Exactly solvable pieces for the SU(5) Heisenberg model on the kagome lattice with fully connected hexagons, J = (1, 1, 1)

SU(5) spins, each with five colours, sit on the infinite kagome lattice with fully connected hexagons. Its 2D cell has three sites (A1 to A3), and A2(0,−1) is A2 shifted by (0,−1) cells. Each cell's 15 bonds form three symmetry classes:
class 1, J₁ = 1: A1–A2, A1–A2(0,−1), A1–A3, A1–A3(1,−1), A2–A3, A2–A3(1,0) (making a connected net)
class 2, J₂ = 1: A1–A2(−1,0), A1–A2(1,−1), A1–A3(1,0), A1–A3(0,−1), A2–A3(0,1), A2–A3(1,−1) (second neighbours, making separate nets)
class 3, J₃ = 1: A1–A1(1,0), A2–A2(1,−1), A3–A3(0,1) (diameters of the hexagons, making chains)
H = Σ J Pᵢⱼ counts each bond once, and Pᵢⱼ swaps two sites' colours. Bound the ground-state energy per site, e.

Decimal bounds are rounded outwards (lower ones down, upper ones up). Gaps and percentages come from the printed numbers.

Let pₖ be the mean of ⟨P⟩ over class k. The classes have 2, 2 and 1 bonds per site, so e = 2p₁ + 2p₂ + p₃. An operator inequality on a small piece, averaged over its symmetry copies, constrains p₁, p₂ and p₃ in any state. Minimizing e under such constraints gives a lower bound. A piece's sites are numbered as listed. The sum C of all swaps within a set equals Σ (column − row) over the boxes of its Young diagram, which has at most five rows, and subsets' diagrams combine by the Littlewood–Richardson rule. Diagrams are given by row lengths, in the order of the C terms.

Single bonds allow −1 ≤ p₁, p₂, p₃ ≤ 1, so e ≥ −5, with the optimum p = (−1, −1, −1).

Stars.
(a) On the ten-arm star {A1, A2, A3, A1(1,0), A1(−1,0), A2(−1,0), A2(0,−1), A3(1,0), A3(0,−1), A2(1,−1), A3(1,−1)}, P₁₂+P₁₃+P₁₄+P₁₅+P₁₆+P₁₇+P₁₈+P₁₉+P₁,₁₀+P₁,₁₁ = C(1…11) − C(2…11) has minimum −4, at [3,3,2,2,1] [3,3,2,2] (C = −9, −5), [3³,1,1] [3³,1] (C = −7, −3), [4,2³,1] [4,2³] (C = −7, −3) and others, and next −3. Its bonds 1–2, 1–3, 1–7, 1–11 (class 1), 1–6, 1–8, 1–9, 1–10 (class 2) and 1–4, 1–5 (class 3) give 4p₁ + 4p₂ + 2p₃ ≥ −4, which the last optimum's −10 violates.
By (a), e = (1/2)(4p₁ + 4p₂ + 2p₃) ≥ −2, now at p = (0, −1, 0).

Simplices.
(b) On the 6-site simplex {A1, A3, A1(−1,0), A2(−1,0), A2(0,−1), A3(0,−1)}, the sum of the 15 swaps = C(1…6) has minimum −9, at [2,1⁴], and next −5, at [2,2,1,1]. Its six class-1, six class-2 and three class-3 bonds give 6p₁ + 6p₂ + 3p₃ ≥ −9, which the last optimum's −6 satisfies.
They gain nothing, as p = (0, −1, 0) still satisfies all 7 inequalities kept for these pieces. The others aren't listed here.

Complete multipartite pieces.
(c) On the complete bipartite graph of 2 + 5 sites {A1, A2, A3, A1(1,0), A3(1,0), A2(1,−1), A3(1,−1)}, P₁₃+P₁₄+P₁₅+P₁₆+P₁₇+P₂₃+P₂₄+P₂₅+P₂₆+P₂₇ = C(1…7) − C(3…7) − C(1,2) has minimum −6, at [2,2,1³] [2,2,1] [1,1] (C = −9, −2, −1) and [3,1⁴] [3,1,1] [1,1] (C = −7, 0, −1), and next −5, for example at [2,2,1³] [2,1³] [2] (C = −9, −5, 1). Its bonds 1–3, 1–7, 2–3, 2–5 (class 1), 1–5, 1–6, 2–4, 2–7 (class 2) and 1–4, 2–6 (class 3) give 4p₁ + 4p₂ + 2p₃ ≥ −6, which the last optimum's −4 satisfies.
They gain nothing, as p = (0, −1, 0) still satisfies all 18 inequalities kept for these pieces. The others aren't listed here.

Pieces with weighted inner bonds gain nothing, as p = (0, −1, 0) still satisfies all 402 inequalities kept for these pieces, which aren't listed here.

Trial states give upper bounds.
A group of n sites, antisymmetrized in n colours, has P = −1 inside. Between groups of n and m sites with s colours in common, ⟨P⟩ = s/(nm).
Colour {A1, A1(1,0), A2(1,−1), A3(1,−1)} with 1,2,3,4, {A2, A3, A3(0,1), A1(−1,1)} with 1,2,3,5 and {A1(0,1), A2(1,0), A2(0,1), A3(1,0)} with 1,2,4,5, and repeat by (2,0) and (0,2). Then p₁ = (8 × (−1) + 16 × 3/16)/24 = −5/24, p₂ = (7 × (−1) + 17 × 3/16)/24 = −61/384 and p₃ = (3 × (−1) + 6 × 3/16 + 3 × 1/4)/12 = −3/32, so e ≤ −53/64 < −0.8281.
Colour {A1, A1(1,0), A3(1,0), A2(1,−1)} with 1,2,3,4 and {A2, A3, A1(0,1), A3(0,1), A2(−1,1)} with 1,2,3,4,5, and repeat by (1,1) and (1,−2). Then p₁ = (6 × (−1) + 12 × 1/5)/18 = −1/5, p₂ = (7 × (−1) + 8 × 1/5 + 3 × 1/4)/18 = −31/120 and p₃ = (3 × (−1) + 6 × 1/5)/9 = −1/5, so e ≤ −67/60 < −1.1166.
Random colours have e = 1, and the second state gains 127/60 on that.

Each row keeps the pieces above it, except in the last column. Gaps run from the exact fractions above to the −67/60 of the second state, relative to that gain.
pieces added | inequalities kept for these pieces (the strongest for each left side) | e ≥ | gap | e ≥ from these and single bonds
single bonds | 6 | −5.0000 | 183% | −5.0000
stars | 21 | −2.0000 | 42% | −2.0000
simplices | 7 | −2.0000 | 42% | −3.0000
complete multipartite pieces | 18 | −2.0000 | 42% | −3.0000
pieces with weighted inner bonds | 402 | −2.0000 | 42% | −2.8462
The last column also rests on:
  7p₁ + 8p₂ + 4p₃ ≥ −11, from weights 2 (1–3, 1–4, 1–5, 1–6, 1–7, 2–3, 2–4, 2–5, 2–6, 2–7) and −1 (1–2) on the 7-site piece {A1, A2, A3, A1(1,0), A3(1,0), A2(1,−1), A3(1,−1)}
  19p₁ + 18p₂ + 9p₃ ≥ −26, from weights 4 (1–3, 1–4, 1–5, 1–6, 1–7, 2–3, 2–4, 2–5, 2–6, 2–7) and 1 (4–5, 4–6, 4–7, 5–6, 5–7, 6–7) on the 7-site piece {A1, A2, A3, A1(1,0), A3(1,0), A2(1,−1), A3(1,−1)}
  for simplices, e = (1/3)(6p₁ + 6p₂ + 3p₃) ≥ −3
  for complete multipartite pieces, e = (1/2)(4p₁ + 4p₂ + 2p₃) ≥ −3
  for pieces with weighted inner bonds, e = (1/13)(7p₁ + 8p₂ + 4p₃) + (1/13)(19p₁ + 18p₂ + 9p₃) ≥ −11/13 − 2 = −37/13
Of the inequalities kept in all rows together, 443 aren't printed above, as no bound in the table needs them.

So −2.0000 ≤ e ≤ −1.1166. With e ≤ −67/60, single bonds and the lettered inequalities force p₁ ≤ 0.942; p₂ ≤ 0.942.

With unweighted pieces alone, the bound depends on the number of colours as follows:
colours | inequalities that decide | e ≥
2 | 4p₁ + 4p₂ + 2p₃ ≥ 2 (5-site simplex) | 1
3 | 4p₁ + 4p₂ + 2p₃ ≥ −2 (ten-arm star) | −1
4 | 4p₁ + 4p₂ + 2p₃ ≥ −3 (ten-arm star) | −3/2
5 | 4p₁ + 4p₂ + 2p₃ ≥ −4 (ten-arm star) | −2
6 | 4p₁ + 4p₂ + 2p₃ ≥ −5 (ten-arm star) | −5/2
8 | 4p₁ + 4p₂ + 2p₃ ≥ −7 (ten-arm star) | −7/2